BH₃⁷⁺ as two crossed pairs: a lower bound from the local energy of a combination of Slater functions

An electron moves around these fixed nuclei, with positions (x, y, z) in bohr:
  1: charge 5 at (0.009, 0, 0.011)
  2: charge 1 at (−0.291, 0.3, −0.711)
  3: charge 1 at (−0.291, −0.3, −0.711)
  4: charge 1 at (−0.591, 0, 0.011)
E is the ground-state energy. In atomic units, without the constant repulsion between the nuclei, H = −∇²/2 + V, where V is the sum over the nuclei of −(charge)/(distance from the nucleus). Write Δ for ∇².
A variational calculation with many Gaussians gives E ≈ −16.607 (computed). The task is to prove a lower bound without a basis set.

Terms that are alike share a coefficient, and are written as sums:
  Σ is over all the nuclei
  Σ_A is over nucleus 1
  Σ_C is over nucleus 4
  Σ_K is over the pair (1, 4), 0.60 apart
  Σ_L is over the pair (2, 3), 0.60 apart
  Σ_M is over the pairs (1, 2) and (1, 3), 0.84 apart
  Σ_N is over the pairs (2, 4) and (3, 4), 0.84 apart
  Σ_U is over the triples (1, 2, 4) and (1, 3, 4)
Inside a sum, a, b and d are the electron's distances from the first, second and third nucleus. So |∇a| = 1 and Δa = 2/a, and c = ∇a·∇b is the cosine of the angle between the directions to the two nuclei. Also r² = x² + y² + z².

For a positive function P, which may have cusps but no kink across a surface, the local energy of φ = P is
  W = Hφ/φ = V − ΔP/(2P).
For any state ψ, integration by parts gives ⟨ψ|H − W|ψ⟩ = ∫|∇ψ − ψ∇φ/φ|²/2 ≥ 0, so E ≥ inf W (Barta's inequality). If P is a linear combination of fixed functions, W ≥ a given bound is one linear constraint on the coefficients for each point, so the best bound comes from linear programs, and needs no integrals. Only a few constraints are active. Adding a multiple of f to P changes W at the rate ((V − W)f − Δf/2)/P. The sum of these rates, weighted by the active constraints' Lagrange multipliers, is the rate at which the best bound starts to change, so it gives the coefficient's sign. The exception is an f that outgrows P far away, as a negative coefficient would then make P negative. Limits are for ε → 0⁺. Where W diverges, the constraint is that its leading coefficient is not negative, and the rates are those of that coefficient. The rates use the printed coefficients. Multipliers and optimized values are only computed. The multipliers add up to 1, apart from those where W diverges, and negligible ones are left out. “Proved” means that P > 0 and W ≥ the bound were verified for all configurations by interval arithmetic on boxes, with 1/r as a coordinate far away, and with each pole bounded through its coefficient. Proved bounds are rounded down, and the gaps and their percentages come from the bounds and E as printed.

Far away, W tends to −k²/2 if P falls off as exp(−kr), so the bound can only approach E if k ≤ √(−2E) ≈ 5.76. Start with equal orbitals on all the nuclei, P = Σ(exp(−5.2a)). At a nucleus, W has a pole with coefficient 5.2/P minus the charge. For one nucleus of each kind:
  nucleus 1: P ≈ 1.070, coefficient −0.140
  nucleus 2: P ≈ 1.070, coefficient 3.860
  nucleus 4: P ≈ 1.070, coefficient 3.860
A negative pole leaves W unbounded below, so this gives no bound.

Each new term comes from a scan of simple ones, with exponents and constants sized from the variational calculation. Every candidate in turn is added, with all the coefficients roughly optimized, and is set aside if that fails or makes them very large. One of the rest is picked by how close its bound comes to the computed E, with a penalty for a long formula. The other candidates shown are sampled afterwards, favouring those that gain, but leaving out any that beat it or nearly tie. Pairs of the candidates shown are tried too, though some may be skipped. A pair is kept only if it looks clearly better than those tried that include the term picked and have no tiny coefficient. The search also tries dropping a term that it added earlier. These tries are reported only when they are adopted.

Round 1. About 150 candidates are tried for a term βf, including these:
  f = Σ_A(exp(−5.2a)/(1 + a)), Δf = Σ_A((−10.4/(a(1 + a)) + 27.04/(1 + a) − 2/(a(1 + a)²) + 10.4/(1 + a)² + 2/(1 + a)³) exp(−5.2a)).
  f = Σ_L((a + b)² exp(−2.6a − 2.6b)), Δf = Σ_L((4(a + b)/a − 5.2(a + b)²/a + 4(a + b)/b − 5.2(a + b)²/b + 4(1 + c) − 20.8(1 + c)(a + b) + 13.52(1 + c)(a + b)²) exp(−2.6a − 2.6b)). It outgrows P far away, so β ≥ 0.
  f = Σ_M(exp(−5.2a)/(0.3 + b)), Δf = Σ_M((−10.4/(a(0.3 + b)) + 27.04/(0.3 + b) − 2/(b(0.3 + b)²) + 10.4c/(0.3 + b)² + 2/(0.3 + b)³) exp(−5.2a)).
  f = Σ_A(exp(−5.2a)/(0.3 + a)), Δf = Σ_A((−10.4/(a(0.3 + a)) + 27.04/(0.3 + a) − 2/(a(0.3 + a)²) + 10.4/(0.3 + a)² + 2/(0.3 + a)³) exp(−5.2a)).
  f = Σ_A(exp(−10a)), Δf = Σ_A((100 − 20/a) exp(−10a)).
With all the coefficients optimized again:
  f | best β | bound
  Σ_A(exp(−5.2a)/(1 + a)) | 4.0 | −21.2
  Σ_L((a + b)² exp(−2.6a − 2.6b)) | no bound
  Σ_M(exp(−5.2a)/(0.3 + b)) | 2.9 | −19.4
  Σ_A(exp(−5.2a)/(0.3 + a)) | 0.079 | −22.4
  Σ_A(exp(−10a)) | 0.030 | −22.5
Keep Σ_M(exp(−5.2a)/(0.3 + b)), so that P = Σ(exp(−5.2a)) + β Σ_M(exp(−5.2a)/(0.3 + b)).
With β = 3, E ≥ −19.5 is proved, which leaves a gap of 2.9 to the computed E.
At the optimum, the active constraint is:
  (1) (−0.23, 0, 0.19), 0.30 from nucleus 1: multiplier 1

Round 2. About 150 candidates are tried for a term γf, including these:
  f = Σ_K(exp(−5.2a)/(1 + b)), Δf = Σ_K((−10.4/(a(1 + b)) + 27.04/(1 + b) − 2/(b(1 + b)²) + 10.4c/(1 + b)² + 2/(1 + b)³) exp(−5.2a)).
  f = Σ_K(exp(−2.6a − 5.2b)), Δf = Σ_K((−5.2/a − 10.4/b + 6.76(5 + 4c)) exp(−2.6a − 5.2b)).
  f = Σ_K(ab exp(−2.6a − 2.6b)), Δf = Σ_K((2a/b + 2b/a − 5.2a(2 + c) − 5.2b(2 + c) + 2c + 13.52ab(1 + c)) exp(−2.6a − 2.6b)). It outgrows P far away, so γ ≥ 0.
  f = Σ_M((a + b) exp(−2.6a − 2.6b)), Δf = Σ_M((2/a − 5.2(a + b)/a + 2/b − 5.2(a + b)/b − 10.4(1 + c) + 13.52(1 + c)(a + b)) exp(−2.6a − 2.6b)). It outgrows P far away, so γ ≥ 0.
  f = z exp(−10√(0.05 + r²)), Δf = (100r²z/(0.05 + r²) + 10r²z/((0.05 + r²)√(0.05 + r²)) − 50z/√(0.05 + r²)) exp(−10√(0.05 + r²)).
With all the coefficients optimized again:
  f | rate at (1) | best γ | bound
  Σ_K(exp(−5.2a)/(1 + b)) | 0.54 | 3.3 | −18.16
  Σ_K(exp(−2.6a − 5.2b)) | 0.37 | 0.63 | −19.30
  Σ_K(ab exp(−2.6a − 2.6b)) | 0.060 | 0.99 | −19.36
  Σ_M((a + b) exp(−2.6a − 2.6b)) | 0.15 | 0.35 | −19.36
  z exp(−10√(0.05 + r²)) | 0.082 | 22 | −18.67
Keep Σ_K(exp(−5.2a)/(1 + b)), so that P = Σ(exp(−5.2a)) + β Σ_M(exp(−5.2a)/(0.3 + b)) + γ Σ_K(exp(−5.2a)/(1 + b)).
With γ = 3 and β = 0.8, E ≥ −18.17 is proved, which leaves a gap of 1.6.
At the optimum, the active constraints are:
  (1) (0.17, 0, 0.1), 0.18 from nucleus 1: multiplier 0.62
  (2) (−0.22, 0.42, −0.12), 0.50 from nucleus 1: multiplier 0.23
  (3) (−0.33, 0, −0.33), 0.43 from nucleus 4: multiplier 0.15

Round 3. So far k = 5.2. Try other values in P = Σ(exp(−ka)) + β Σ_M(exp(−ka)/(0.3 + b)) + γ Σ_K(exp(−ka)/(1 + b)), optimizing the coefficients for each:
  k = 4.1: no bound
  k = 4.6: no bound
  k = 5: no bound
  k = 5.2: −18.16
  k = 5.4: −18.85
  k = 5.7: −20.01
So k stays at 5.2.

Round 4. About 140 candidates are tried for a term δf, including these:
  f = y² exp(−10√(0.05 + r²)), Δf = (2 + 100r²y²/(0.05 + r²) + 10r²y²/((0.05 + r²)√(0.05 + r²)) − 70y²/√(0.05 + r²)) exp(−10√(0.05 + r²)).
  f = Σ_N((a − b)² exp(−2.6a − 2.6b)), Δf = Σ_N((4(a − b)/a − 5.2(a − b)²/a − 4(a − b)/b − 5.2(a − b)²/b + 4(1 − c) + 13.52(1 + c)(a − b)²) exp(−2.6a − 2.6b)).
  f = Σ_C(exp(−5.2a)/(1 + a)), Δf = Σ_C((−10.4/(a(1 + a)) + 27.04/(1 + a) − 2/(a(1 + a)²) + 10.4/(1 + a)² + 2/(1 + a)³) exp(−5.2a)).
  f = Σ_L(exp(−4.16a − 1.04b) + exp(−1.04a − 4.16b)), Δf = Σ_L((−8.32/a − 2.08/b + 1.0816(17 + 8c)) exp(−4.16a − 1.04b) + (−2.08/a − 8.32/b + 1.0816(17 + 8c)) exp(−1.04a − 4.16b)).
  f = Σ_L(exp(−2.6a − 2.6b)/(a + b)), Δf = Σ_L((−5.2/(a(a + b)) − 5.2/(b(a + b)) + 13.52(1 + c)/(a + b) − 2/(a(a + b)²) − 2/(b(a + b)²) + 10.4(1 + c)/(a + b)² + 4(1 + c)/(a + b)³) exp(−2.6a − 2.6b)).
With all the coefficients optimized again:
  f | rates at (1), (2), (3) | weighted sum | best δ | bound
  y² exp(−10√(0.05 + r²)) | −0.033, 0.026, −0.0082 | −0.016 | no gain (meaning under about 1% of what is left to gain)
  Σ_N((a − b)² exp(−2.6a − 2.6b)) | −0.021, −0.23, −0.88 | −0.20 | −4.2 | −17.89
  Σ_C(exp(−5.2a)/(1 + a)) | −0.15, −0.25, −0.28 | −0.19 | −0.78 | −17.98
  Σ_L(exp(−4.16a − 1.04b) + exp(−1.04a − 4.16b)) | −0.16, −0.14, 0.41 | −0.070 | no gain
  Σ_L(exp(−2.6a − 2.6b)/(a + b)) | −0.049, −0.19, −0.16 | −0.098 | −0.26 | −18.14
Keep Σ_N((a − b)² exp(−2.6a − 2.6b)), so that P = Σ(exp(−5.2a)) + β Σ_M(exp(−5.2a)/(0.3 + b)) + γ Σ_K(exp(−5.2a)/(1 + b)) + δ Σ_N((a − b)² exp(−2.6a − 2.6b)).
With δ = −4, γ = 1.5 and β = 0.4, E ≥ −17.91 is proved, which leaves a gap of 1.3.
At the optimum, the active constraints are:
  (1) (0.22, 0, −0.41), 0.47 from nucleus 1: multiplier 0.39
  (2) (0.15, 0, 0.07), 0.15 from nucleus 1: multiplier 0.35
  (3) (−0.33, 0.24, 0.17), 0.39 from nucleus 4: multiplier 0.26

Round 5. About 140 candidates are tried for a term ηf, including these:
  f = Σ_L(ab exp(−2.6a − 2.6b)), Δf = Σ_L((2a/b + 2b/a − 5.2a(2 + c) − 5.2b(2 + c) + 2c + 13.52ab(1 + c)) exp(−2.6a − 2.6b)). It outgrows P far away, so on its own it needs η ≥ 0.
  f = Σ_N(exp(−5.2a)/(0.3 + b)), Δf = Σ_N((−10.4/(a(0.3 + b)) + 27.04/(0.3 + b) − 2/(b(0.3 + b)²) + 10.4c/(0.3 + b)² + 2/(0.3 + b)³) exp(−5.2a)).
  f = Σ_M(exp(−2.6a − 5.2b)), Δf = Σ_M((−5.2/a − 10.4/b + 6.76(5 + 4c)) exp(−2.6a − 5.2b)).
  f = Σ_K(b exp(−5.2a)), Δf = Σ_K((2/b − 10.4b/a + 27.04b − 10.4c) exp(−5.2a)). It outgrows P far away, so on its own it needs η ≥ 0.
With all the coefficients optimized again:
  f | rates at (1), (2), (3) | weighted sum | best η | bound
  Σ_L(ab exp(−2.6a − 2.6b)) | 0.33, −0.10, 0.036 | 0.10 | no gain
  Σ_N(exp(−5.2a)/(0.3 + b)) | −0.78, −0.34, −0.48 | −0.55 | −0.50 | −17.60
  Σ_M(exp(−2.6a − 5.2b)) | 0.028, −0.19, −0.13 | −0.089 | −0.54 | −17.87
  Σ_K(b exp(−5.2a)) | 1.1, 2.0, −0.78 | 0.93 | 0.85 | −17.76
Some of their pairs, including the one that looked best, as ηf + ζg:
  f | g | best η, ζ | bound
  Σ_M(exp(−2.6a − 5.2b)) | Σ_K(b exp(−5.2a)) | 0.90, 1.1 | −17.75
  Σ_N(exp(−5.2a)/(0.3 + b)) | Σ_K(b exp(−5.2a)) | −0.50, 0.28 | −17.55
  Σ_N(exp(−5.2a)/(0.3 + b)) | Σ_M(exp(−2.6a − 5.2b)) | −0.49, −0.051 | −17.60
  Σ_L(ab exp(−2.6a − 2.6b)) | Σ_K(b exp(−5.2a)) | 24, 3.7 | −17.40
Keep Σ_L(ab exp(−2.6a − 2.6b)) and Σ_K(b exp(−5.2a)), so that P = Σ(exp(−5.2a)) + β Σ_M(exp(−5.2a)/(0.3 + b)) + γ Σ_K(exp(−5.2a)/(1 + b)) + δ Σ_N((a − b)² exp(−2.6a − 2.6b)) + η Σ_L(ab exp(−2.6a − 2.6b)) + ζ Σ_K(b exp(−5.2a)).
With ζ = 4, η = 24, δ = −2, γ = 23 and β = 2, E ≥ −17.41 is proved, which leaves a gap of 0.80.

Round 6. The term Σ_N((a − b)² exp(−2.6a − 2.6b)) now adds little, as the others alone can reach −17.43.
Drop it, so that P = Σ(exp(−5.2a)) + β Σ_M(exp(−5.2a)/(0.3 + b)) + γ Σ_K(exp(−5.2a)/(1 + b)) + η Σ_L(ab exp(−2.6a − 2.6b)) + ζ Σ_K(b exp(−5.2a)).
With ζ = 5, η = 30, γ = 30 and β = 3, E ≥ −17.46 is proved, which leaves a gap of 0.85.

Round 7. About 140 candidates are tried for a term δf, including these:
  f = Σ_L(exp(−2.6a − 2.6b)/(a + b)).
  f = Σ_K((b − a) exp(−5.2b)), Δf = Σ_K((−2/a + 2/b − 10.4(b − a)/b + 10.4(c − 1) + 27.04(b − a)) exp(−5.2b)).
  f = Σ_M((a + b)² exp(−2.6a − 2.6b)), Δf = Σ_M((4(a + b)/a − 5.2(a + b)²/a + 4(a + b)/b − 5.2(a + b)²/b + 4(1 + c) − 20.8(1 + c)(a + b) + 13.52(1 + c)(a + b)²) exp(−2.6a − 2.6b)).
  f = Σ_K(exp(−5.2a)/(0.3 + b)), Δf = Σ_K((−10.4/(a(0.3 + b)) + 27.04/(0.3 + b) − 2/(b(0.3 + b)²) + 10.4c/(0.3 + b)² + 2/(0.3 + b)³) exp(−5.2a)).
  f = Σ_U(exp(−1.8a − 1.8b − 1.8d)).
  f = Σ_C(a³ exp(−5.2a)), Δf = Σ_C((12a − 41.6a² + 27.04a³) exp(−5.2a)). It outgrows P far away, so δ ≥ 0.
  f = x² exp(−10√(0.05 + r²)), Δf = (2 + 100r²x²/(0.05 + r²) + 10r²x²/((0.05 + r²)√(0.05 + r²)) − 70x²/√(0.05 + r²)) exp(−10√(0.05 + r²)).
With all the coefficients optimized again:
  f | best δ | bound
  Σ_L(exp(−2.6a − 2.6b)/(a + b)) | 0.93 | −17.42
  Σ_K((b − a) exp(−5.2b)) | 0.89 | −17.39
  Σ_M((a + b)² exp(−2.6a − 2.6b)) | 1.6 | −17.35
  Σ_K(exp(−5.2a)/(0.3 + b)) | −2.7 | −17.37
  Σ_U(exp(−1.8a − 1.8b − 1.8d)) | 40 | −17.17
  Σ_C(a³ exp(−5.2a)) | 5.9 | −17.40
  x² exp(−10√(0.05 + r²)) | no gain
Keep Σ_U(exp(−1.8a − 1.8b − 1.8d)), so that P = Σ(exp(−5.2a)) + β Σ_M(exp(−5.2a)/(0.3 + b)) + γ Σ_K(exp(−5.2a)/(1 + b)) + η Σ_L(ab exp(−2.6a − 2.6b)) + ζ Σ_K(b exp(−5.2a)) + δ Σ_U(exp(−1.8a − 1.8b − 1.8d)).
With δ = 40, ζ = 55, η = 0, γ = 180 and β = 9, E ≥ −17.18 is proved, which leaves a gap of 0.57.
At the optimum, the active constraint is:
  (1) (−0.03, 0.26, −0.01), 0.26 from nucleus 1: multiplier 1

Round 8. The term Σ_L(ab exp(−2.6a − 2.6b)) now adds little, as the others alone can reach −17.17.
Drop it, so that P = Σ(exp(−5.2a)) + β Σ_M(exp(−5.2a)/(0.3 + b)) + γ Σ_K(exp(−5.2a)/(1 + b)) + ζ Σ_K(b exp(−5.2a)) + δ Σ_U(exp(−1.8a − 1.8b − 1.8d)).
With δ = 40, ζ = 50, γ = 180 and β = 10, E ≥ −17.18 is proved, which leaves a gap of 0.57.
At the optimum, the active constraint is:
  (1) (−0.03, 0.26, −0.01), 0.26 from nucleus 1: multiplier 1

Round 9. About 140 candidates are tried for a term ηf, including these:
  f = Σ_K(exp(−5.2a)/(0.3 + b)).
  f = Σ_L(ab exp(−7.5a − 7.5b)), Δf = Σ_L((2a/b + 2b/a − 15a(2 + c) − 15b(2 + c) + 2c + 112.5ab(1 + c)) exp(−7.5a − 7.5b)).
  f = exp(−5.2√(0.2 + r²)), Δf = (27.04r²/(0.2 + r²) + 5.2r²/((0.2 + r²)√(0.2 + r²)) − 15.6/√(0.2 + r²)) exp(−5.2√(0.2 + r²)).
  f = Σ_L(ab exp(−5a − 5b)), Δf = Σ_L((2a/b + 2b/a − 10a(2 + c) − 10b(2 + c) + 2c + 50ab(1 + c)) exp(−5a − 5b)).
With all the coefficients optimized again:
  f | rate at (1) | best η | bound
  Σ_K(exp(−5.2a)/(0.3 + b)) | −0.0040 | −15 | −17.04
  Σ_L(ab exp(−7.5a − 7.5b)) | −0.0000031 | no gain
  exp(−5.2√(0.2 + r²)) | 0.0068 | 8.8 | −17.06
  Σ_L(ab exp(−5a − 5b)) | −0.000072 | no gain
Keep Σ_K(exp(−5.2a)/(0.3 + b)), so that P = Σ(exp(−5.2a)) + β Σ_M(exp(−5.2a)/(0.3 + b)) + γ Σ_K(exp(−5.2a)/(1 + b)) + ζ Σ_K(b exp(−5.2a)) + δ Σ_U(exp(−1.8a − 1.8b − 1.8d)) + η Σ_K(exp(−5.2a)/(0.3 + b)).
With η = −15, δ = 17, ζ = 16, γ = 100 and β = 4, E ≥ −17.05 is proved, which leaves a gap of 0.44.

In all, P = Σ(exp(−5.2a)) + 4 Σ_M(exp(−5.2a)/(0.3 + b)) + 100 Σ_K(exp(−5.2a)/(1 + b)) + 16 Σ_K(b exp(−5.2a)) + 17 Σ_U(exp(−1.8a − 1.8b − 1.8d)) − 15 Σ_K(exp(−5.2a)/(0.3 + b))
gives E ≥ −17.05. The gap is 2.7% of the binding energy, −E.